Raising a lower bound with T1 and T2 operators, a few at a time: two C–C π bonds and one C–H σ bond of propargyl alcohol with its C2–C1–H5 angle at 160°

Propargyl alcohol (C₃H₄O, SMILES C#CCO, with its heavy atoms numbered from the left), with its C2–C1–H5 angle set to 160°. Bond lengths in Å: C1–C2 1.20; C1–H5 1.05. We keep 6 electrons in 6 localized RHF/6-31G orbitals, and freeze the other 24. Filled in the mean field: 1 = σ(C1–H5), 2 = π(C1–C2), 3 = π′(C1–C2). Empty: 4 = π*(C1–C2), 5 = π*′(C1–C2), 6 = σ*(C1–H5).

Let a_p and b_p remove an up and a down electron from orbital p, and E_pq = a_p†a_q + b_p†b_q. Then H = Σ h_pq E_pq + ½ Σ (pq|rs) (E_pq E_rs − δ_qr E_ps) is defined by these rounded integrals, with h_pq = h_qp and (pq|rs) = (qp|rs) = (rs|pq). Any others are set to zero. That can drop small repulsion integrals, apart from their mean field, which we add to h. With that and the rounding, this H is only a model of the active space. Energies are in millihartree.
h11 = −2921, h22 = −2481, h33 = −2490, h44 = −2190, h55 = −2168, h66 = −1919, h12 = 25, h13 = 4, h14 = 18, h16 = −309, h24 = −217, h26 = 19, h35 = −215, h45 = 1, h46 = −41, h56 = −20
(11|11) = 699, (11|22) = 377, (11|33) = 383, (11|44) = 411, (11|55) = 407, (11|66) = 664, (22|22) = 474, (22|33) = 437, (22|44) = 487, (22|55) = 449, (22|66) = 364, (33|33) = 478, (33|44) = 452, (33|55) = 487, (33|66) = 369, (44|44) = 523, (44|55) = 480, (44|66) = 395, (55|55) = 520, (55|66) = 391, (66|66) = 686
(12|12) = 22, (13|13) = 22, (14|14) = 35, (15|15) = 34, (16|16) = 160, (23|23) = 20, (24|24) = 141, (25|25) = 15, (26|26) = 14, (34|34) = 14, (35|35) = 139, (36|36) = 14, (45|45) = 21, (46|46) = 22, (56|56) = 22
(11|12) = −9, (11|14) = −13, (11|16) = 18, (11|24) = 123, (11|26) = 8, (11|35) = 125, (11|46) = −5, (22|16) = 79, (22|24) = −4, (22|26) = −9, (22|35) = −4, (22|46) = −5, (33|16) = 81, (33|26) = −9, (33|46) = −8, (44|16) = 92, (44|24) = −4, (44|26) = −6, (44|35) = −4, (44|46) = −6, (55|16) = 91, (55|24) = −8, (55|26) = −6, (55|35) = −10, (55|46) = −8, (66|12) = −10, (66|14) = −13, (66|16) = −21, (66|24) = 117, (66|26) = 8, (66|35) = 118, (66|46) = −6
(12|14) = 26, (12|16) = 9, (12|24) = 5, (12|26) = 14, (12|46) = 18, (13|15) = 26, (13|36) = 15, (13|56) = 19, (14|16) = 5, (14|24) = 5, (14|26) = 17, (14|46) = 24, (15|25) = 4, (15|36) = 19, (15|56) = 24, (16|24) = 36, (16|26) = −6, (16|35) = 36, (23|45) = 18, (24|26) = 5, (24|35) = 111, (25|34) = 14, (26|46) = 16, (36|56) = 17

E₀ is the lowest energy of this finite-basis H for 6 electrons with total spin 0. ⟨H⟩ is linear in the moments γ_pq = ⟨E_pq⟩ and Γ(pq|rs) = ⟨E_pq E_rs⟩ − δ_qr γ_ps, the spin-free one- and two-electron reduced density matrices (RDMs). As H is real, we can take the state to be real, with γ_pq = γ_qp and Γ(pq|rs) = Γ(rs|pq) = Γ(qp|sr). Minimizing ⟨H⟩ over all values of the moments that meet a chosen set of necessary conditions is a semidefinite program, and gives a lower bound (the variational 2-RDM method, or bootstrap).

Our operators are the excitations E_pq, the triplet excitations M_pq = √6 b_p†a_q, the singlet pairs S_pq = b_q a_p + b_p a_q, the triplet pairs T_pq = √6 a_q a_p, the hole pairs S† and T†, and c_p = √2 a_p and c†. The square roots only clear fractions. Averaging a state over all directions of its spin leaves γ and Γ unchanged, so we always do so, for trial states too. Then γ and Γ determine the averages of our operators' products, through ⟨a_p†a_q⟩ = γ_pq/2, ⟨a_p†b_r†b_s a_q⟩ = [2Γ(pq|rs) + Γ(ps|rq)]/6 and ⟨a_p†a_r†a_s a_q⟩ = [Γ(pq|rs) − Γ(ps|rq)]/6, and the same with a and b exchanged.

The N-representability conditions that we impose are:
- Sum rules, two for the number of electrons and one for the total spin: Σ γ_pp = 6, Σ_r Γ(pq|rr) = 5γ_pq and Σ_r Γ(pr|rq) = −γ_pq.
- The square O†O has ⟨O†O⟩ ≥ 0 for every real combination O of the operators in a chosen basis, so that their moment matrix ⟨A†B⟩ is positive semidefinite. It has a block for each type of operator, and the constant 1 counts as type E. Complete blocks give the P (S, T), Q (S†, T†) and G (E, M) conditions.

For a cubic operator O, the three-body terms cancel in the anticommutator {O†, O} = O†O + OO†, which we take as its square. So ⟨{O†, O}⟩ ≥ 0 is one more condition on the same moments (Erdahl). Cubic operators in the basis get blocks of their own, with entries ⟨{A†, B}⟩. The blocks Ec and Ma hold the products E_pq c_r (spin 1/2) and M_pq a_r (spin 3/2), and if complete they give the T2 condition. Sc and Ta hold S_pq c_r (spin 1/2) and T_pq a_r (spin 3/2), and give T1. Not all are independent, as S_pq c_r + S_qr c_p + S_rp c_q = 0. As in the T2′ condition, block Ec can also take linear operators L′ and L″, through ⟨(O + L′)†(O + L′) + (O + L″)(O + L″)†⟩ ≥ 0. We still write this as ⟨{O†, O}⟩, counting L′ and L″ among O's terms and marking them, as in c1′ and c1″.

This H is small enough to diagonalize, so we do that first. To make a trial state, we take the main kets of the exact lowest state, and optimize and round their amplitudes. This trial state, which we don't normalize, gives an upper bound. In its kets, pq creates the singlet pair a_p†b_q† + a_q†b_p†, and pp creates a_p†b_p†.
ψ = 1000|11 22 33⟩ − 137|11 33 44⟩ − 132|11 22 55⟩ − 83|22 33 66⟩ − 55|11 24 35⟩ + 39|11 44 55⟩ + 30|11 23 45⟩ + 21|13 22 56⟩ + 20|12 33 46⟩ − 18|11 33 55⟩ − 18|22 33 44⟩ − 17|11 22 44⟩ − 17|22 33 55⟩ − 13|11 33 46⟩ + 12|22 55 66⟩ + 12|33 44 66⟩ + 9|12 33 44⟩ − 7|11 22 35⟩ − 7|22 33 46⟩ − 6|11 33 66⟩ − 5|11 22 66⟩ + 5|11 24 33⟩ + 5|24 35 66⟩ + 4|11 26 33⟩ + 4|12 33 55⟩ − 4|12 46 55⟩ − 4|13 44 56⟩ − 4|44 55 66⟩ + 3|11 46 55⟩ − 3|14 22 33⟩ − 3|16 22 33⟩ − 3|23 45 66⟩ − 3|24 33 55⟩ − 2|11 22 56⟩ + 2|11 23 56⟩ − 2|11 26 35⟩ − 2|12 44 55⟩ + 2|13 22 45⟩ + 2|16 24 55⟩ + 2|16 35 44⟩ − 2|22 35 44⟩ + 2|22 44 55⟩ + 2|33 44 55⟩ − |12 33 66⟩
Its energy is U ≈ −9560.828, and its correlation energy, counted from its first ket, is 88. The orbitals hold 1.98, 1.94, 1.94, 0.06, 0.06 and 0.02 electrons. By the gap we mean U minus the lower bound, and by a gain or loss a rise or fall of the lower bound. We also use E₀ to judge our progress and decide when to stop.

We start with every linear and quadratic operator in the basis. The bound is then −9567.61.

At each step we look for single operators or small groups that would rule out the current minimizer, and shortlist them, mainly by cheap estimates that use ψ. We try each candidate by solving again, and keep the one that raises the bound most per operator. Those that we show or work through are picked afterwards: the winner, and a sample that favours large gains and violations. Choices are made before rounding, and ties or very near ties are broken arbitrarily. Gains, losses and computed bounds follow from the rounded gaps, so a very small gain or loss shows as zero. Moments, matrix entries, weights and other diagnostics are each rounded from unrounded values, so they can disagree in the last digits, or show as zero when small. Numbers are computed in floating point unless they are called proved. Proved bounds are rounded outwards, and the windows between them come from the printed numbers, as do percentages. By the minimizer we mean the optimal moments, taken near their analytic centre if they aren't unique.

The dual solution is a certificate: it writes ⟨H⟩ as the bound plus nonnegative terms, such as weighted squares. A term's slack is its value in ψ, so the slacks add up to the gap and show where the bound, or ψ, falls short. In a tight certificate, an operator's square can therefore have a large weight only if the operator nearly annihilates ψ. A certificate's split into squares isn't unique, so squares that we quote in different places can come from different splits.

Step 1. The gap is 6.78. We try 46 candidates, and show 6.
Slack in each block or other part of the certificate, leaving out any that rounds to zero: E 4.5, M 1.2, S 0.5, S† 0.4, T 0.1, T† 0.1.
Terms with most slack, taking at most one from each block: the square of E24 + 0.97 E35 − 0.77 E55 + 3.02 + … with weight 170 has 1.3; the square of M55 + M44 + 0.89 M66 + 0.88 M33 + … with weight 74 has 0.7; the square of S16 + 0.31 S66 + 0.12 S24 + 0.12 S35 + … with weight 125 has 0.35.
Gains from some candidates: E11c4 and E14c1 → 0.02; M11a6 and M31a5 → 0.32; S14c6 → 0.04; S15c6 → 0.01; S25c3 → 0.02; T14a6 → 0.03.
A larger group can help where its members can't. So when progress is slow, we may also add many of a block's operators at once, and repeatedly drop those that the certificate needs least. Of the groups along the way that are small enough for one step (never over 14) and keep over 15% of the gain that the pruning starts with, we take the one that gains most per operator. Blocks that are hardly violated or lack fewer than four operators are left out. A dash means that the operators added gain too little to be worth pruning, or that pruning left no such group. In blocks Ec, Ma and Sc the pruning starts from only 64 of the missing operators.
block | lowest eigenvalue if complete | missing operators | gain from all | group left by pruning | its gain | per operator
Ec | −0.029 | 228 | 5.99 | E11c4, E14c1, E16c1, E21c4, E31c5, E42c1, E53c1, c6″ | 0.48 | 0.060
Ma | −0.024 | 90 | 4.11 | M11a6, M21a4, M31a5 | 1.17 | 0.39
Sc | −0.029 | 90 | 4.54 | S11c6, S12c4, S13c5, S14c2, S15c3, S22c6, S33c6 | 1.27 | 0.18
Ta | −0.0058 | 20 | 0.11 | – | – | –
We keep M11a6, M21a4 and M31a5.

Step 2. The gap is 5.61. We try 48 candidates, and show 6.
Gains from some candidates: E26c1 → 0.01; M12a6 → 0.17; M21a6 → 0.06; S22c4 and S25c3 → 0.09; S33c5 → 0.01; T13a5 and T23a5 → 0.02.
We again add many operators at once and prune them. In blocks Ec, Ma and Sc the pruning starts from only 64 of the missing operators.
block | lowest eigenvalue if complete | missing operators | gain from all | group left by pruning | its gain | per operator
Ec | −0.032 | 228 | 4.82 | E11c2, E12c1, E22c2, E32c3, E33c2, E53c4, E54c3, c2′ | 0.20 | 0.025
Ma | −0.026 | 87 | 2.94 | M12a4, M13a5 | 0.36 | 0.18
Sc | −0.033 | 90 | 3.37 | S11c6, S22c6, S33c6 | 0.52 | 0.17
Ta | −0.0057 | 20 | 0.08 | – | – | –
We keep M12a4 and M13a5.

In tables, O combines the new operators, and perhaps some already in the basis, so that its square has a negative average at the minimizer.

Steps 3 to 5, showing only what we keep:
step | gap | add | O | ⟨{O†, O}⟩ | in ψ | gain
3 | 5.25 | M12a6 | M12a4 − 0.8 M11a6 + 0.4 M21a4 + 0.2 M12a6 | −0.0031 | 0.016 | 0.25
4 | 5.00 | M11a4 | M11a4 + 0.9 M12a4 + 0.8 M13a5 + 0.3 M12a6 | −0.0071 | 0.0092 | 0.10
5 | 4.90 | S11c6, S22c6, S33c6 | S11c6 − 0.2 S22c6 − 0.1 S33c6 | −0.010 | 0.0043 | 0.33

Step 6. The gap is 4.57. We try 54 candidates, and show 6.
Gains from some candidates: E25c3 → 0.01; M22a4, M32a5, M33a4 and M54a5 → 0.31; M23a5 → 0.02; M32a5 and M54a5 → 0.13; M61a6 → 0.02; S16c2, S22c4 and S25c3 → 0.17.
We again add many operators at once and prune them. In blocks Ec, Ma and Sc the pruning starts from only 64 of the missing operators.
block | lowest eigenvalue if complete | missing operators | gain from all | group left by pruning | its gain | per operator
Ec | −0.022 | 228 | 3.78 | E25c2, E33c5, E34c2, E44c5, c5′ | 0.04 | 0.008
Ma | −0.019 | 83 | 1.95 | M13a6, M21a6, M22a5, M23a4, M31a6, M32a4, M33a5, M42a6, M44a5, M53a6, M61a6 | 0.39 | 0.035
Sc | −0.025 | 87 | 2.33 | S11c4, S12c4, S13c5, S14c2, S15c3, S16c2, S16c4, S22c4, S24c5, S44c3, S44c6, S55c6, S66c2 | 0.76 | 0.058
Ta | −0.0045 | 20 | 0.04 | – | – | –
We keep M22a4, M32a5, M33a4 and M54a5.

If a square averages to −v at the minimizer, forcing it up to zero should raise the bound by about kv²/2, where k is its stiffness. A new operator often gains more than that, since it allows other squares too. One extra solve gives the stiffness of every square: 1/k = gᵀ(∇²Φ)⁻¹g, where g is the gradient of that average with respect to the independent moments, and Φ = −μ Σ log det is the interior-point solver's barrier, summed over the blocks and scalar inequalities, at the central path's point with μ = gap/200.

Step 7. The gap is 4.26. We try 48 candidates, and show 11.
Terms with most slack: the square of E24 + 0.87 E35 − 0.68 E22 + 2.64 + … with weight 192 has 1.2; the square of M11a6 − 0.24 M12a4 − 0.23 M13a5 − 0.2 M31a5 + … with weight 145 has 0.33.
(a) The minimizer has γ22 = 1.929 (1.937 in ψ) and Γ(22|55) = 0.103 (0.091 in ψ). For A = M23a5, B = M54a5, C = M32a5 and D = M33a4,
⟨{A†, A}⟩ = 3γ22 − 2Γ(22|33) − 2Γ(22|55) − Γ(23|32) − Γ(25|52) + Γ(33|55) − Γ(35|53) = 0.0015
⟨{A†, B}⟩ = −Γ(23|45) − 2Γ(25|43) = 0.0112, ⟨{B†, B}⟩ = 3γ55 − Γ(44|55) − 2Γ(45|54) − 3Γ(55|55) = 0.041
⟨{A†, C}⟩ = −3Γ(23|23) = −0.0188, ⟨{B†, C}⟩ = −Γ(23|54) − 2Γ(24|53) = −0.095, ⟨{C†, C}⟩ = 3γ33 − 2Γ(22|33) + Γ(22|55) − Γ(23|32) − Γ(25|52) − 2Γ(33|55) − Γ(35|53) = 0.248
⟨{A†, D}⟩ = −2Γ(23|45) − Γ(25|43) = 0.0154, ⟨{B†, D}⟩ = Γ(33|55) + 2Γ(35|53) = 0.057, ⟨{C†, D}⟩ = Γ(23|54) − Γ(24|53) = −0.151, ⟨{D†, D}⟩ = 3γ33 − 3Γ(33|33) − Γ(33|44) − 2Γ(34|43) = 0.101
So O = A − 0.5B − 0.3C − 0.3D has ⟨{O†, O}⟩ = −0.0046, against 0.0058 in ψ.
Adding M23a5 would give the enlarged matrix the lowest eigenvalue −0.0052, whose eigenvector's square has stiffness 2300, which suggests a gain of 0.03. It gains 0.09.
(b) The minimizer has Γ(14|22) = −0.034 (−0.011 in ψ; coefficient 0 in ⟨H⟩) and Γ(34|43) = −0.069 (−0.058 in ψ; coefficient 14 in ⟨H⟩). For A = M42a4, B = M12a4 and C = M32a3,
⟨{A†, A}⟩ = 3γ44 − Γ(22|44) − 2Γ(24|42) − 3Γ(44|44) = 0.014
⟨{A†, B}⟩ = 3γ14 − Γ(12|24) − 2Γ(14|22) − 3Γ(14|44) = 0.0059, ⟨{B†, B}⟩ = 3γ11 − 2Γ(11|22) − 2Γ(11|44) − Γ(12|21) − Γ(14|41) + Γ(22|44) − Γ(24|42) = 0.010
⟨{A†, C}⟩ = −Γ(33|44) − 2Γ(34|43) = 0.025, ⟨{B†, C}⟩ = −2Γ(13|34) − Γ(14|33) = −0.008, ⟨{C†, C}⟩ = 3γ33 − Γ(22|33) − 2Γ(23|32) − 3Γ(33|33) = 0.041
So O = A − 0.7B − 0.6C has ⟨{O†, O}⟩ = −0.011, against 0.014 in ψ.
Adding M32a3 and M42a4 would give eigenvalue −0.012 and stiffness 760, so we expect 0.05. They gain 0.08, and separately they gain 0.02 and 0.04.
Gains from other candidates: M21a6 → 0.08; M61a2 → 0.02; S11c4 → 0.06; S12c6 and S22c4 → 0.04; S16c2, S22c4 and S35c2 → 0.13; S16c4, S34c5 and S44c2 → 0.18; S16c4 and S44c2 → 0.07; S55c6 → 0.02; S66c1 → 0.05.
We keep M23a5, which takes two electrons from π′(C1–C2) and π*′(C1–C2) and puts one into π(C1–C2). Since M23a5 takes an electron from the nearly empty π*′(C1–C2), and its adjoint puts an electron into the nearly full π′(C1–C2), both nearly annihilate ψ, and its square averages to only 0.0063 there. The new certificate has M23a5 in the square of M11a6 − 0.4 M23a5 + 0.32 M33a4 + 0.29 M54a5 + 0.25 M22a4 + …, with weight 50, and its cross terms with M23a5 supply 28 of the coefficient 36 of Γ(23|45) in ⟨H⟩.

Step 8. The gap is 4.17. We try 31 candidates, and show 9.
(a) The minimizer has γ22 = 1.930 (1.937 in ψ). For A = M21a6, B = M11a4 and C = M23a5,
⟨{A†, A}⟩ = 3γ22 − 2Γ(11|22) + Γ(11|66) − Γ(12|21) − Γ(16|61) − 2Γ(22|66) − Γ(26|62) = 0.0041
⟨{A†, B}⟩ = −2Γ(12|64) − Γ(14|62) = 0.0102, ⟨{B†, B}⟩ = 3γ11 − 3Γ(11|11) − Γ(11|44) − 2Γ(14|41) = 0.015
⟨{A†, C}⟩ = Γ(13|65) − Γ(15|63) = −0.0037, ⟨{B†, C}⟩ = 0, ⟨{C†, C}⟩ = 3γ22 − 2Γ(22|33) − 2Γ(22|55) − Γ(23|32) − Γ(25|52) + Γ(33|55) − Γ(35|53) = 0.003
So O = A − 0.6B + 0.5C has ⟨{O†, O}⟩ = −0.0057, against 0.0064 in ψ.
Adding M21a6 would give eigenvalue −0.0068 and stiffness 3500, so we expect 0.08. It gains 0.14.
(b) The minimizer has Γ(22|22) = 1.903 (1.915 in ψ) and γ44 = 0.071 (0.063 in ψ). For A = S22c4 and B = S16c2,
⟨{A†, A}⟩ = 8 − 8γ22 − 4γ44 + 4Γ(22|22) + 4Γ(22|44) = −0.001
⟨{A†, B}⟩ = −2Γ(12|64) − 2Γ(14|62) = 0.011, ⟨{B†, B}⟩ = 4 − 2γ11 − 2γ22 − 2γ66 + Γ(11|22) + 2Γ(11|66) + 2Γ(16|61) + Γ(22|66) = 0.007
So O = A − 0.7B has ⟨{O†, O}⟩ = −0.013, against 0.0079 in ψ.
Adding S16c2 and S22c4 would give eigenvalue −0.010 and stiffness 1400, so we expect 0.07. They gain 0.10, and separately they gain 0.00 and 0.05.
(c) The minimizer has Γ(33|33) = 1.909 (1.918 in ψ) and γ55 = 0.066 (0.060 in ψ). For A = S33c5, B = S16c3 and C = S34c2,
⟨{A†, A}⟩ = 8 − 8γ33 − 4γ55 + 4Γ(33|33) + 4Γ(33|55) = 0.000
⟨{A†, B}⟩ = −2Γ(13|65) − 2Γ(15|63) = 0.008, ⟨{B†, B}⟩ = 4 − 2γ11 − 2γ33 − 2γ66 + Γ(11|33) + 2Γ(11|66) + 2Γ(16|61) + Γ(33|66) = 0.007
⟨{A†, C}⟩ = 2Γ(25|43) = −0.002, ⟨{B†, C}⟩ = −Γ(12|64) − Γ(14|62) = 0.005, ⟨{C†, C}⟩ = 4 − 2γ22 − 2γ33 − 2γ44 + Γ(22|33) + Γ(22|44) + 2Γ(33|44) + 2Γ(34|43) = 0.000
So O = A − 0.8B + 0.8C has ⟨{O†, O}⟩ = −0.018, against 0.0044 in ψ.
Adding S16c3, S33c5 and S34c2 would give eigenvalue −0.0083 and stiffness 3200, so we expect 0.11. They gain 0.13, and separately they gain 0.00, 0.00 and 0.00.
Gains from other candidates: M32a3 and M42a4 → 0.08; M61a2 → 0.02; S11c4 → 0.05; S14c2 → 0.02; S56c3 → 0.01; S66c1 → 0.05.
We keep M21a6, which takes two electrons from σ(C1–H5) and σ*(C1–H5) and puts one into π(C1–C2). Since M21a6 takes an electron from the nearly empty σ*(C1–H5), and its adjoint puts an electron into the nearly full σ(C1–H5), both nearly annihilate ψ, and its square averages to only 0.0077 there. The new certificate has M21a6 in the square of M22a4 − 0.95 M21a6 + 0.91 M33a4 − 0.82 M23a5 + …, with weight 12.

Step 9. The gap is 4.03. We try 50 candidates, and show 12.
The minimizer has γ66 = 0.0193 (0.0178 in ψ). For A = S11c6, B = S33c6, C = S22c6 and D = S11c4,
⟨{A†, A}⟩ = 8 − 8γ11 − 4γ66 + 4Γ(11|11) + 4Γ(11|66) = 0.00749
⟨{A†, B}⟩ = 4Γ(13|13) = 0.0274, ⟨{B†, B}⟩ = 8 − 8γ33 − 4γ66 + 4Γ(33|33) + 4Γ(33|66) = 0.203
⟨{A†, C}⟩ = 4Γ(12|12) = 0.0326, ⟨{B†, C}⟩ = 4Γ(23|23) = 0.029, ⟨{C†, C}⟩ = 8 − 8γ22 − 4γ66 + 4Γ(22|22) + 4Γ(22|66) = 0.221
⟨{A†, D}⟩ = −4γ46 + 4Γ(11|46) = 0.0207, ⟨{B†, D}⟩ = 0, ⟨{C†, D}⟩ = 0, ⟨{D†, D}⟩ = 8 − 8γ11 − 4γ44 + 4Γ(11|11) + 4Γ(11|44) = 0.31
So O = A − 0.12B − 0.1C − 0.07D has ⟨{O†, O}⟩ = −0.0012, against 0.0021 in ψ.
Adding S11c4 would give eigenvalue −0.0013 and stiffness 42000, so we expect 0.04. It gains 0.07.
Gains from other candidates: M11a2 → 0.03; M32a3 and M42a4 → 0.06; M34a5 → 0.03; M41a4, M42a6 and M51a5 → 0.06; M42a4 and M52a5 → 0.11; M42a6 → 0.02; M42a6, M53a6 and M61a6 → 0.15; M52a5 → 0.02; M53a6 and M61a6 → 0.07; S55c6 → 0.02; S66c1 → 0.04.
We keep S11c4, which takes three electrons from σ(C1–H5) and π*(C1–C2). The new certificate has S11c4 in the square of S11c6 − 0.13 S22c6 − 0.11 S33c6 − 0.05 S11c4, with weight 64.

Step 10. The gap is 3.96. We try 50 candidates, and show 10.
Slack by part: E 2.24, M 0.27, S 0.35, S† 0.35, T 0.17, Ma 0.45, Sc 0.13.
add | lowest eigenvector of the enlarged matrix | eigenvalue −v | eigenvector's square in ψ | k | kv²/2 | gain
M11a2 | 0.6 M11a2 + 0.5 M22a4 − 0.4 M11a4 + 0.3 M54a5 + … | −0.0036 | 0.0038 | 2800 | 0.02 | 0.03
M32a3, M42a4 | 0.6 M42a4 − 0.5 M12a4 − 0.4 M32a3 − 0.4 M11a4 + … | −0.0074 | 0.0051 | 1000 | 0.03 | 0.06
M41a4, M42a6, M61a6 | 0.8 M11a6 + 0.4 M61a6 + 0.3 M12a4 − 0.2 M31a5 + … | −0.0027 | 0.0039 | 12000 | 0.04 | 0.11
M42a4, M52a5 | 0.6 M42a4 − 0.4 M11a4 + 0.4 M22a4 + 0.3 M23a5 + … | −0.0057 | 0.0040 | 3100 | 0.05 | 0.10
M42a6, M53a6, M61a6 | 0.7 M11a6 + 0.6 M61a6 − 0.2 M22a4 − 0.1 M11a4 + … | −0.0036 | 0.0026 | 9300 | 0.06 | 0.17
M51a3 | 0.5 M23a5 + 0.5 M12a4 + 0.4 M11a6 + 0.03 M51a3 + … | −0.00086 | 0.0018 | 20000 | 0.01 | 0.01
M61a2 | 0.6 M22a4 + 0.4 M12a4 + 0.3 M54a5 + 0.022 M61a2 + … | −0.0019 | 0.0022 | 14000 | 0.03 | 0.04
S35c6 | S11c6 − 0.1 S22c6 + 0.1 S35c6 − 0.1 S33c6 + … | −0.0012 | 0.0023 | 15000 | 0.01 | 0.02
S66c1 | 0.9 S11c6 + 0.4 S66c1 − 0.1 S22c6 − 0.1 S33c6 + … | −0.0013 | 0.0026 | 22000 | 0.02 | 0.03
S66c4 | S11c6 − 0.1 S22c6 − 0.1 S33c6 − 0.013 S66c4 + … | −0.0011 | 0.0012 | 67000 | 0.04 | 0.06
We keep S66c4, which takes three electrons from π*(C1–C2) and σ*(C1–H5). The new certificate has S66c4 in the square of S11c6 − 0.13 S22c6 − 0.11 S33c6 − 0.011 S66c4 + …, with weight 69, and its cross terms with S66c4 supply 5.9 of the coefficient 10 of Γ(14|16) in ⟨H⟩.

Step 11. The gap is 3.90. We try 50 candidates, and show 10.
(a) The minimizer has γ16 = −0.009 (−0.005 in ψ; coefficient −618 in ⟨H⟩) and γ66 = 0.0192 (0.0178 in ψ). For A = S11c6, B = S66c1, C = S22c6 and D = S33c6,
⟨{A†, A}⟩ = 8 − 8γ11 − 4γ66 + 4Γ(11|11) + 4Γ(11|66) = 0.00857
⟨{A†, B}⟩ = 4γ16 − 4Γ(11|16) − 4Γ(16|66) = −0.00380, ⟨{B†, B}⟩ = 8 − 4γ11 − 8γ66 + 4Γ(11|66) + 4Γ(66|66) = 0.0079
⟨{A†, C}⟩ = 4Γ(12|12) = 0.0324, ⟨{B†, C}⟩ = −4Γ(12|62) = 0.0025, ⟨{C†, C}⟩ = 8 − 8γ22 − 4γ66 + 4Γ(22|22) + 4Γ(22|66) = 0.219
⟨{A†, D}⟩ = 4Γ(13|13) = 0.0263, ⟨{B†, D}⟩ = −4Γ(13|63) = 0.0017, ⟨{C†, D}⟩ = 4Γ(23|23) = 0.031, ⟨{D†, D}⟩ = 8 − 8γ33 − 4γ66 + 4Γ(33|33) + 4Γ(33|66) = 0.204
So O = A + 0.5B − 0.14C − 0.1D has ⟨{O†, O}⟩ = −0.00091, against 0.0042 in ψ.
Adding S66c1 would give eigenvalue −0.0021 and stiffness 20000, so we expect 0.04. It gains 0.07.
(b) The minimizer has Γ(14|22) = −0.038 (−0.011 in ψ; coefficient 0 in ⟨H⟩) and Γ(13|34) = 0.021 (0.006 in ψ; coefficient 0 in ⟨H⟩). For A = M42a4, B = M12a4 and C = M32a3,
⟨{A†, A}⟩ = 3γ44 − Γ(22|44) − 2Γ(24|42) − 3Γ(44|44) = 0.0150
⟨{A†, B}⟩ = 3γ14 − Γ(12|24) − 2Γ(14|22) − 3Γ(14|44) = 0.0032, ⟨{B†, B}⟩ = 3γ11 − 2Γ(11|22) − 2Γ(11|44) − Γ(12|21) − Γ(14|41) + Γ(22|44) − Γ(24|42) = 0.0080
⟨{A†, C}⟩ = −Γ(33|44) − 2Γ(34|43) = 0.0239, ⟨{B†, C}⟩ = −2Γ(13|34) − Γ(14|33) = −0.0055, ⟨{C†, C}⟩ = 3γ33 − Γ(22|33) − 2Γ(23|32) − 3Γ(33|33) = 0.044
So O = A − 0.7B − 0.6C has ⟨{O†, O}⟩ = −0.0030, against 0.014 in ψ.
Adding M32a3 and M42a4 would give eigenvalue −0.0083 and stiffness 950, so we expect 0.03. They gain 0.07, and separately they gain 0.01 and 0.02.
Gains from other candidates: M11a2 → 0.03; M32a3, M42a4 and M61a4 → 0.09; M42a4 and M52a5 → 0.11; M42a6, M53a6 and M61a6 → 0.20; S14c6, S16c2 and S66c1 → 0.12; S16c3 and S33c5 → 0.02; S22c4, S35c4 and S44c2 → 0.07; S35c6 → 0.02.
We keep S66c1, which takes three electrons from σ(C1–H5) and σ*(C1–H5). The new certificate has S66c1 in the square of S11c6 + 0.22 S66c1 − 0.12 S22c6 − 0.1 S33c6 + …, with weight 80, and its cross terms with S66c1 supply 17 of the coefficient 28 of Γ(12|62) in ⟨H⟩.

Step 12. The gap is 3.83. We try 48 candidates, and show 10.
add | eigenvector | −v | in ψ | k | kv²/2 | gain
M11a2 | 0.6 M11a2 + 0.5 M22a4 − 0.4 M11a4 + 0.3 M54a5 + … | −0.0046 | 0.0037 | 2200 | 0.02 | 0.03
M32a3, M42a4 | 0.6 M42a4 − 0.4 M12a4 − 0.4 M11a4 − 0.4 M32a3 + … | −0.0081 | 0.0051 | 1100 | 0.04 | 0.09
M42a4 | 0.6 M11a4 + 0.5 M12a4 − 0.4 M42a4 − 0.3 M23a5 + … | −0.0020 | 0.0045 | 4500 | 0.01 | 0.04
M51a3 | 0.5 M23a5 + 0.5 M12a4 + 0.4 M11a6 + 0.03 M51a3 + … | −0.0011 | 0.0019 | 20000 | 0.01 | 0.03
M51a5 | 0.8 M11a6 + 0.4 M12a4 + 0.2 M13a5 − 0.1 M51a5 + … | −0.00077 | 0.0022 | 30000 | 0.01 | 0.02
M62a6 | 0.7 M11a6 + 0.3 M54a5 − 0.3 M62a6 + 0.3 M22a4 + … | −0.0015 | 0.0029 | 24000 | 0.03 | 0.07
S12c6, S14c6 | 0.7 S12c6 + 0.6 S14c6 − 0.4 S66c1 − 0.2 S11c6 + … | −0.0058 | 0.0025 | 3400 | 0.06 | 0.05
S12c6, S14c6, S16c2 | 0.6 S12c6 + 0.6 S14c6 − 0.4 S16c2 − 0.3 S66c1 + … | −0.0067 | 0.0021 | 2600 | 0.06 | 0.08
S14c6, S16c2 | 0.7 S16c2 + 0.5 S11c6 − 0.4 S14c6 + 0.2 S66c1 + … | −0.0030 | 0.0017 | 6500 | 0.03 | 0.05
S24c6 | S11c6 − 0.1 S22c6 + 0.1 S24c6 + 0.1 S66c1 + … | −0.0010 | 0.0018 | 13000 | 0.01 | 0.02
We keep M62a6, which takes two electrons from π(C1–C2) and σ*(C1–H5) and puts one into σ*(C1–H5).

Step 13. The gap is 3.76. We try 52 candidates, and show 4.
Gains from some candidates: M32a3 and M42a4 → 0.07; M42a4 and M52a5 → 0.10; S16c2, S33c4 and S35c2 → 0.10; S22c4 → 0.01.
We again add many operators at once and prune them. In blocks Ec, Ma and Sc the pruning starts from only 64 of the missing operators.
block | lowest eigenvalue if complete | missing operators | gain from all | group left by pruning | its gain | per operator
Ec | −0.018 | 228 | 2.97 | E11c2, E11c4, E12c1, E14c1, E22c4, E24c2, E32c3, E33c2, E35c2, E44c2, E53c4, E55c4, c4′, c2″ | 0.02 | 0.001
Ma | −0.017 | 76 | 1.28 | M24a6, M35a6, M41a6, M42a6, M52a3, M53a6, M61a6, M62a4, M63a5 | 0.35 | 0.039
Sc | −0.021 | 84 | 1.53 | S12c4, S13c5, S14c2, S15c3, S44c1, S44c6, S46c2, S55c1, S55c6, S56c3 | 0.53 | 0.053
Ta | −0.0029 | 20 | 0.04 | – | – | –
We keep S12c4, S13c5, S14c2, S15c3, S44c1, S44c6, S46c2, S55c1, S55c6 and S56c3.

Step 14. The gap is 3.23. We try 48 candidates, and show 5.
Gains from some candidates: M42a4 and M52a5 → 0.06; S11c2 → 0.07; S22c4 → 0.02; S26c4 → 0.05; S33c1 → 0.04.
We again add many operators at once and prune them. In blocks Ec, Ma and Sc the pruning starts from only 64 of the missing operators.
block | lowest eigenvalue if complete | missing operators | gain from all | group left by pruning | its gain | per operator
Ec | −0.019 | 228 | 2.44 | – | – | –
Ma | −0.016 | 76 | 0.92 | M14a6, M24a6, M42a4, M52a5, M53a6, M61a6 | 0.20 | 0.033
Sc | −0.016 | 74 | 1.00 | S12c6, S16c2, S16c3, S22c1, S33c1, S33c5, S34c2 | 0.34 | 0.049
Ta | −0.0052 | 20 | 0.07 | – | – | –
We keep S11c2, which takes three electrons from σ(C1–H5) and π(C1–C2).

Step 15. The gap is 3.16. We try 48 candidates, and show 8.
(a) The minimizer has Γ(44|44) = 0.046 (0.040 in ψ). For A = M42a4, B = M62a6 and C = M52a5,
⟨{A†, A}⟩ = 3γ44 − Γ(22|44) − 2Γ(24|42) − 3Γ(44|44) = 0.0130
⟨{A†, B}⟩ = −Γ(44|66) − 2Γ(46|64) = −0.0057, ⟨{B†, B}⟩ = 3γ66 − Γ(22|66) − 2Γ(26|62) − 3Γ(66|66) = 0.012
⟨{A†, C}⟩ = −Γ(44|55) − 2Γ(45|54) = −0.0330, ⟨{B†, C}⟩ = −Γ(55|66) − 2Γ(56|65) = −0.0042, ⟨{C†, C}⟩ = 3γ55 − Γ(22|55) − 2Γ(25|52) − 3Γ(55|55) = 0.096
So O = A + 0.5B + 0.4C has ⟨{O†, O}⟩ = −0.0024, against 0.0018 in ψ.
Adding M42a4 and M52a5 would give eigenvalue −0.0058 and stiffness 1800, so we expect 0.03. They gain 0.05, and separately they gain 0.01 and 0.01.
(b) The minimizer has γ46 = 0.0094 (0.0068 in ψ; coefficient −82 in ⟨H⟩) and γ66 = 0.0186 (0.0178 in ψ). For A = S66c1, B = S46c1, C = S44c1 and D = S55c1,
⟨{A†, A}⟩ = 8 − 4γ11 − 8γ66 + 4Γ(11|66) + 4Γ(66|66) = 0.00813
⟨{A†, B}⟩ = −4γ46 + 2Γ(11|46) + 4Γ(46|66) = −0.00420, ⟨{B†, B}⟩ = 4 − 2γ11 − 2γ44 − 2γ66 + Γ(11|44) + Γ(11|66) + 2Γ(44|66) + 2Γ(46|64) = 0.0103
⟨{A†, C}⟩ = 4Γ(46|46) = 0.0251, ⟨{B†, C}⟩ = −4γ46 + 2Γ(11|46) + 4Γ(44|46) = 0.0148, ⟨{C†, C}⟩ = 8 − 4γ11 − 8γ44 + 4Γ(11|44) + 4Γ(44|44) = 0.226
⟨{A†, D}⟩ = 4Γ(56|56) = 0.0239, ⟨{B†, D}⟩ = 4Γ(45|65) = 0.0040, ⟨{C†, D}⟩ = 4Γ(45|45) = 0.028, ⟨{D†, D}⟩ = 8 − 4γ11 − 8γ55 + 4Γ(11|55) + 4Γ(55|55) = 0.208
So O = A + 0.6B − 0.14C − 0.1D has ⟨{O†, O}⟩ = −0.00068, against 0.0041 in ψ.
Adding S46c1 would give eigenvalue −0.0042 and stiffness 5000, so we expect 0.04. It gains 0.07.
Gains from other candidates: M32a3, M42a4 and M61a4 → 0.06; S14c6 → 0.05; S16c2 → 0.03; S22c4 → 0.03; S34c5 → 0.01; T13a5, T13a6 and T23a4 → 0.02.
We keep S46c1, which takes three electrons from σ(C1–H5), π*(C1–C2) and σ*(C1–H5).

Step 16. The gap is 3.09. We try 48 candidates, and show 12.
Terms with most slack: the square of E24 + 0.87 E35 − 0.55 E22 + 2.09 + … with weight 196 has 1.1.
(a) The minimizer has Γ(44|44) = 0.045 (0.040 in ψ). For A = M42a4, B = M62a6 and C = M52a5,
⟨{A†, A}⟩ = 3γ44 − Γ(22|44) − 2Γ(24|42) − 3Γ(44|44) = 0.0141
⟨{A†, B}⟩ = −Γ(44|66) − 2Γ(46|64) = −0.0066, ⟨{B†, B}⟩ = 3γ66 − Γ(22|66) − 2Γ(26|62) − 3Γ(66|66) = 0.0116
⟨{A†, C}⟩ = −Γ(44|55) − 2Γ(45|54) = −0.0334, ⟨{B†, C}⟩ = −Γ(55|66) − 2Γ(56|65) = −0.0037, ⟨{C†, C}⟩ = 3γ55 − Γ(22|55) − 2Γ(25|52) − 3Γ(55|55) = 0.096
So O = A + 0.6B + 0.4C has ⟨{O†, O}⟩ = −0.0028, against 0.0015 in ψ.
Adding M42a4 and M52a5 would give eigenvalue −0.0048 and stiffness 2500, so we expect 0.03. They gain 0.05, and separately they gain 0.00 and 0.00.
(b) The minimizer has Γ(26|66) = −0.0011 (−0.0001 in ψ; coefficient 16 in ⟨H⟩) and γ46 = 0.0089 (0.0068 in ψ; coefficient −82 in ⟨H⟩). For A = S26c1, B = S66c1, C = S46c1 and D = S44c1,
⟨{A†, A}⟩ = 4 − 2γ11 − 2γ22 − 2γ66 + Γ(11|22) + Γ(11|66) + 2Γ(22|66) + 2Γ(26|62) = 0.0051
⟨{A†, B}⟩ = −4γ26 + 2Γ(11|26) + 4Γ(26|66) = −0.00522, ⟨{B†, B}⟩ = 8 − 4γ11 − 8γ66 + 4Γ(11|66) + 4Γ(66|66) = 0.0089
⟨{A†, C}⟩ = −2γ24 + Γ(11|24) + 2Γ(24|66) + 2Γ(26|64) = −0.0022, ⟨{B†, C}⟩ = −4γ46 + 2Γ(11|46) + 4Γ(46|66) = −0.0025, ⟨{C†, C}⟩ = 4 − 2γ11 − 2γ44 − 2γ66 + Γ(11|44) + Γ(11|66) + 2Γ(44|66) + 2Γ(46|64) = 0.0122
⟨{A†, D}⟩ = 4Γ(24|64) = 0.0023, ⟨{B†, D}⟩ = 4Γ(46|46) = 0.0239, ⟨{C†, D}⟩ = −4γ46 + 2Γ(11|46) + 4Γ(44|46) = 0.014, ⟨{D†, D}⟩ = 8 − 4γ11 − 8γ44 + 4Γ(11|44) + 4Γ(44|44) = 0.23
So O = A + B + 0.5C − 0.1D has ⟨{O†, O}⟩ = −0.0024, against 0.0077 in ψ.
Adding S26c1 would give eigenvalue −0.0037 and stiffness 3400, so we expect 0.02. It gains 0.06.
Gains from other candidates: M11a2, M32a3 and M42a4 → 0.07; M11a5 → 0.01; M13a6 → 0.01; S12c6 → 0.06; S13c6 → 0.02; S22c4 → 0.02; S33c1 → 0.05; T13a5, T13a6 and T23a4 → 0.03; T13a6 and T23a4 → 0.00; T24a5 and T24a6 → 0.01.
We keep S26c1, which takes three electrons from σ(C1–H5), π(C1–C2) and σ*(C1–H5).

Step 17. The gap is 3.03. We try 51 candidates, and show 7.
add | eigenvector | −v | in ψ | k | kv²/2 | gain
M32a3, M42a4, M61a4 | 0.7 M42a4 − 0.5 M12a4 − 0.4 M32a3 − 0.2 M11a4 + … | −0.0074 | 0.0037 | 770 | 0.02 | 0.04
M51a3 | 0.8 M11a6 + 0.3 M21a6 − 0.3 M22a4 + 0.023 M51a3 + … | −0.00073 | 0.0014 | 57000 | 0.02 | 0.05
S11c5 | 0.9 S11c6 + 0.3 S15c3 − 0.2 S26c1 − 0.07 S11c5 + … | −0.0013 | 0.0023 | 21000 | 0.02 | 0.05
S16c3 | 0.6 S16c3 − 0.5 S15c3 + 0.4 S13c5 + 0.2 S12c4 + … | −0.0040 | 0.0027 | 2900 | 0.02 | 0.03
S16c4, S34c5, S44c2 | 0.6 S34c5 + 0.5 S44c2 − 0.3 S13c5 − 0.3 S16c4 + … | −0.0070 | 0.0016 | 940 | 0.02 | 0.19
S22c4 | 0.9 S22c4 − 0.3 S22c6 − 0.2 S12c4 + 0.1 S14c2 + … | −0.0053 | 0.0071 | 900 | 0.01 | 0.02
T13a5, T13a6, T23a4 | 0.7 T13a6 − 0.6 T13a5 + 0.4 T23a4 | −0.0051 | 0.0032 | 2100 | 0.03 | 0.03
We keep S16c4, S34c5 and S44c2.

Step 18. The gap is 2.836. We try 48 candidates, and show 9.
Slack by part: E 1.73, M 0.26, S 0.14, S† 0.17, T 0.05, T† 0.01, Ma 0.17, Sc 0.31.
add | eigenvector | −v | in ψ | k | kv²/2 | gain
M11a2 | 0.6 M22a4 + 0.5 M11a2 − 0.4 M11a4 + 0.4 M54a5 + … | −0.0019 | 0.0034 | 5600 | 0.010 | 0.023
S11c5 | 0.8 S11c6 + 0.3 S15c3 − 0.3 S13c5 − 0.07 S11c5 + … | −0.0013 | 0.0019 | 20000 | 0.017 | 0.048
S12c6 | 0.8 S12c6 − 0.3 S46c1 − 0.3 S12c4 − 0.3 S16c4 + … | −0.0029 | 0.0010 | 8100 | 0.034 | 0.037
S16c2 | 0.7 S16c2 + 0.4 S26c1 + 0.3 S12c4 + 0.3 S46c1 + … | −0.0023 | 0.00056 | 12000 | 0.032 | 0.037
S16c3 | 0.5 S16c3 + 0.5 S13c5 − 0.5 S15c3 + 0.3 S12c4 + … | −0.0027 | 0.0025 | 3700 | 0.013 | 0.023
S24c5, S44c3, S45c2 | 0.4 S45c2 + 0.4 S13c5 − 0.4 S24c5 + 0.4 S44c3 + … | −0.0035 | 0.0021 | 450 | 0.003 | 0.010
S33c1 | 0.7 S66c1 + 0.5 S46c1 − 0.3 S55c1 − 0.03 S33c1 + … | −0.0021 | 0.0032 | 8700 | 0.019 | 0.063
S35c4 | 0.5 S46c1 + 0.4 S66c1 + 0.4 S44c2 − 0.1 S35c4 + … | −0.00044 | 0.0016 | 34000 | 0.003 | 0.012
T13a5, T13a6, T23a4 | 0.7 T13a6 + 0.5 T23a4 − 0.4 T13a5 | −0.0016 | 0.0022 | 3200 | 0.004 | 0.004
We keep S33c1, which takes three electrons from σ(C1–H5) and π′(C1–C2).

Step 19. The gap is 2.773. We try 43 candidates, and show 10.
add | eigenvector | −v | in ψ | k | kv²/2 | gain
M11a2, M32a3, M53a4 | 0.6 M11a2 − 0.4 M32a3 − 0.4 M11a4 + 0.3 M22a4 + … | −0.0032 | 0.0018 | 6400 | 0.033 | 0.041
S11c3 | 0.7 S11c6 + 0.4 S13c5 − 0.4 S15c3 − 0.012 S11c3 + … | −0.0010 | 0.0017 | 18000 | 0.009 | 0.021
S11c5 | 0.8 S11c6 + 0.3 S15c3 − 0.3 S13c5 − 0.07 S11c5 + … | −0.0013 | 0.0021 | 20000 | 0.017 | 0.047
S12c6 | 0.8 S12c6 − 0.3 S12c4 − 0.3 S46c1 − 0.3 S16c4 + … | −0.0028 | 0.0010 | 8100 | 0.032 | 0.035
S13c6 | 0.5 S13c5 − 0.4 S13c6 − 0.4 S15c3 − 0.3 S11c6 + … | −0.0026 | 0.0034 | 3500 | 0.012 | 0.024
S16c2 | 0.7 S16c2 + 0.4 S26c1 + 0.3 S12c4 + 0.3 S46c1 + … | −0.0022 | 0.00058 | 13000 | 0.031 | 0.035
S22c4 | 0.5 S22c4 − 0.4 S12c4 + 0.3 S34c5 + 0.3 S44c2 + … | −0.0014 | 0.0022 | 4200 | 0.004 | 0.016
T13a5, T13a6, T23a4 | 0.8 T13a6 + 0.5 T23a4 − 0.4 T13a5 | −0.0013 | 0.0021 | 3300 | 0.003 | 0.004
T15a6, T24a5, T24a6 | 0.8 T24a5 − 0.5 T15a6 + 0.4 T24a6 | −0.0013 | 0.0021 | 3300 | 0.003 | 0.004
T24a5, T24a6, T35a6 | 0.7 T24a5 + 0.6 T24a6 + 0.4 T35a6 | −0.0013 | 0.0023 | 1900 | 0.002 | 0.002
We keep S11c5, which takes three electrons from σ(C1–H5) and π*′(C1–C2).

Step 20. The gap is 2.726. We try 48 candidates, and show 9.
(a) The minimizer has γ55 = 0.065 (0.060 in ψ) and γ44 = 0.068 (0.063 in ψ). For A = T24a5, B = T15a6 and C = T24a6,
⟨{A†, A}⟩ = 6 − 3γ22 − 3γ44 − 3γ55 + Γ(22|44) + Γ(22|55) − Γ(24|42) − Γ(25|52) + Γ(44|55) − Γ(45|54) = 0.0036
⟨{A†, B}⟩ = −Γ(12|64) + Γ(14|62) = 0.0041, ⟨{B†, B}⟩ = 6 − 3γ11 − 3γ55 − 3γ66 + Γ(11|55) + Γ(11|66) − Γ(15|51) − Γ(16|61) + Γ(55|66) − Γ(56|65) = 0.0056
⟨{A†, C}⟩ = −3γ56 + Γ(22|56) − Γ(25|62) + Γ(44|56) − Γ(45|64) = −0.0031, ⟨{B†, C}⟩ = Γ(12|54) − Γ(14|52) = 0.0010, ⟨{C†, C}⟩ = 6 − 3γ22 − 3γ44 − 3γ66 + Γ(22|44) + Γ(22|66) − Γ(24|42) − Γ(26|62) + Γ(44|66) − Γ(46|64) = 0.0080
So O = A − 0.7B + 0.4C has ⟨{O†, O}⟩ = −0.0012, against 0.0026 in ψ.
Adding T15a6, T24a5 and T24a6 would give eigenvalue −0.00072 and stiffness 4400, so we expect 0.001. They gain 0.001.
(b) The minimizer has Γ(12|41) = −0.015 (−0.010 in ψ; coefficient 52 in ⟨H⟩) and γ24 = 0.014 (0.010 in ψ; coefficient −434 in ⟨H⟩). For A = S12c6, B = S16c4, C = S46c1 and D = S11c4,
⟨{A†, A}⟩ = 4 − 2γ11 − 2γ22 − 2γ66 + 2Γ(11|22) + Γ(11|66) + 2Γ(12|21) + Γ(22|66) = 0.00962
⟨{A†, B}⟩ = γ24 − Γ(11|24) − Γ(12|41) + Γ(26|64) = 0.00243, ⟨{B†, B}⟩ = 4 − 2γ11 − 2γ44 − 2γ66 + Γ(11|44) + 2Γ(11|66) + 2Γ(16|61) + Γ(44|66) = 0.0052
⟨{A†, C}⟩ = γ24 − Γ(11|24) − Γ(12|41) − Γ(24|66) − Γ(26|64) = 0.00219, ⟨{B†, C}⟩ = −2 + γ11 + γ44 + γ66 − Γ(11|66) + Γ(14|41) − Γ(16|61) − Γ(44|66) − Γ(46|64) = −0.0050, ⟨{C†, C}⟩ = 4 − 2γ11 − 2γ44 − 2γ66 + Γ(11|44) + Γ(11|66) + 2Γ(44|66) + 2Γ(46|64) = 0.0107
⟨{A†, D}⟩ = 2Γ(12|46) = −0.0480, ⟨{B†, D}⟩ = −4γ16 + 4Γ(11|16) + 2Γ(16|44) = −0.0066, ⟨{C†, D}⟩ = 2γ16 − 2Γ(11|16) − 2Γ(14|46) − 2Γ(16|44) = 0.0048, ⟨{D†, D}⟩ = 8 − 8γ11 − 4γ44 + 4Γ(11|11) + 4Γ(11|44) = 0.306
So O = A − 0.7B − 0.6C + 0.15D has ⟨{O†, O}⟩ = −0.0012, against 0.0034 in ψ.
Adding S12c6 would give eigenvalue −0.0032 and stiffness 7800, so we expect 0.040. It gains 0.046.
Gains from other candidates: M11a2 → 0.024; M11a2, M42a4 and M52a5 → 0.035; M51a3 → 0.019; S13c6 → 0.006; S16c2 → 0.046; S16c3 → 0.006; S36c1 → 0.002.
We keep S12c6, which takes three electrons from σ(C1–H5), π(C1–C2) and σ*(C1–H5).

At step 4 we also tried adding many operators at once and pruning them, but got no better small group. With 39 operators added, the bound is −9563.508 and the gap is 2.680. We stop here, after trying two more steps and undoing them, because they gain little per operator. The first one's best candidate, M61a2, would gain only 0.024. In that step we also tried adding many operators at once and pruning them. Along the way we also measured S26c4 and S36c5 together, which would have gained 0.063. That is more per operator than that candidate, but we passed them over for gaining too little in all.

To judge what completing one block would gain, we can add up kv²/2 over the negative eigenvectors that it would have at the last minimizer:
block | lowest eigenvalue | Σ kv²/2 | gain
Ec | −0.013 | 1.5 | 1.887
Ma | −0.0089 | 0.33 | 0.491
Sc | −0.010 | 0.24 | 0.452
Ta | −0.0040 | 0.038 | 0.020
Completing every cubic block would leave a gap of 0.793.

To see which of the first 18 choices still matter, we take each out of the final basis in turn:
operators | gain when added | loss if removed now
M11a6, M21a4, M31a5 | 1.17 | 0.40
M12a4, M13a5 | 0.36 | 0.006
M12a6 | 0.25 | 0.047
M11a4 | 0.10 | 0.022
S11c6, S22c6, S33c6 | 0.33 | 1.09
M22a4, M32a5, M33a4, M54a5 | 0.31 | 0.144
M23a5 | 0.09 | 0.015
M21a6 | 0.14 | 0.052
S11c4 | 0.07 | 0.286
S66c4 | 0.06 | 0.226
S66c1 | 0.07 | 0.241
M62a6 | 0.07 | 0.023
S12c4, S13c5, S14c2, S15c3, S44c1, S44c6, S46c2, S55c1, S55c6, S56c3 | 0.53 | 0.83
S11c2 | 0.07 | 0.070
S46c1 | 0.07 | 0.205
S26c1 | 0.06 | 0.045
S16c4, S34c5, S44c2 | 0.19 | 0.207
S33c1 | 0.063 | 0.060

The sum-of-squares certificate for the conditions that we chose, rounded to rational numbers and verified in exact arithmetic, proves E₀ ≥ −9563.508. These are some of its main squares:
weight | operator | slack
240 | E24 + 0.51 E35 − 0.36 E22 + 1.35 + … | 0.97
131 | E35 − 0.41 E55 − 0.39 E33 + 1.42 + … | 0.45
127 | S11c6 + 0.19 S66c1 − 0.15 S26c1 + 0.09 S46c1 + … | 0.07
80 | M11a6 + 0.26 M21a6 + 0.2 M22a4 − 0.17 M31a5 + … | 0.12
29 | S13c5 + 0.98 S12c4 − 0.83 S15c3 − 0.8 S14c2 + … | 0.08
19 | M22a4 + 0.9 M33a4 + 0.55 M11a4 + 0.41 M32a5 + … | 0.05
The sum E33 + E55 counts the electrons in π′(C1–C2) and π*′(C1–C2) together, and that number fluctuates much less than its parts: its variance is 0.0037 in ψ, against 0.093 for E55 alone.

With the trial state, we have proved −9563.508 ≤ E₀ ≤ −9560.827, a window of 2.681, or 3.0% of ψ's correlation energy. Our earlier diagonalization gave E₀ ≈ −9560.977, so the lower bound is off by 2.531 and the upper by 0.150.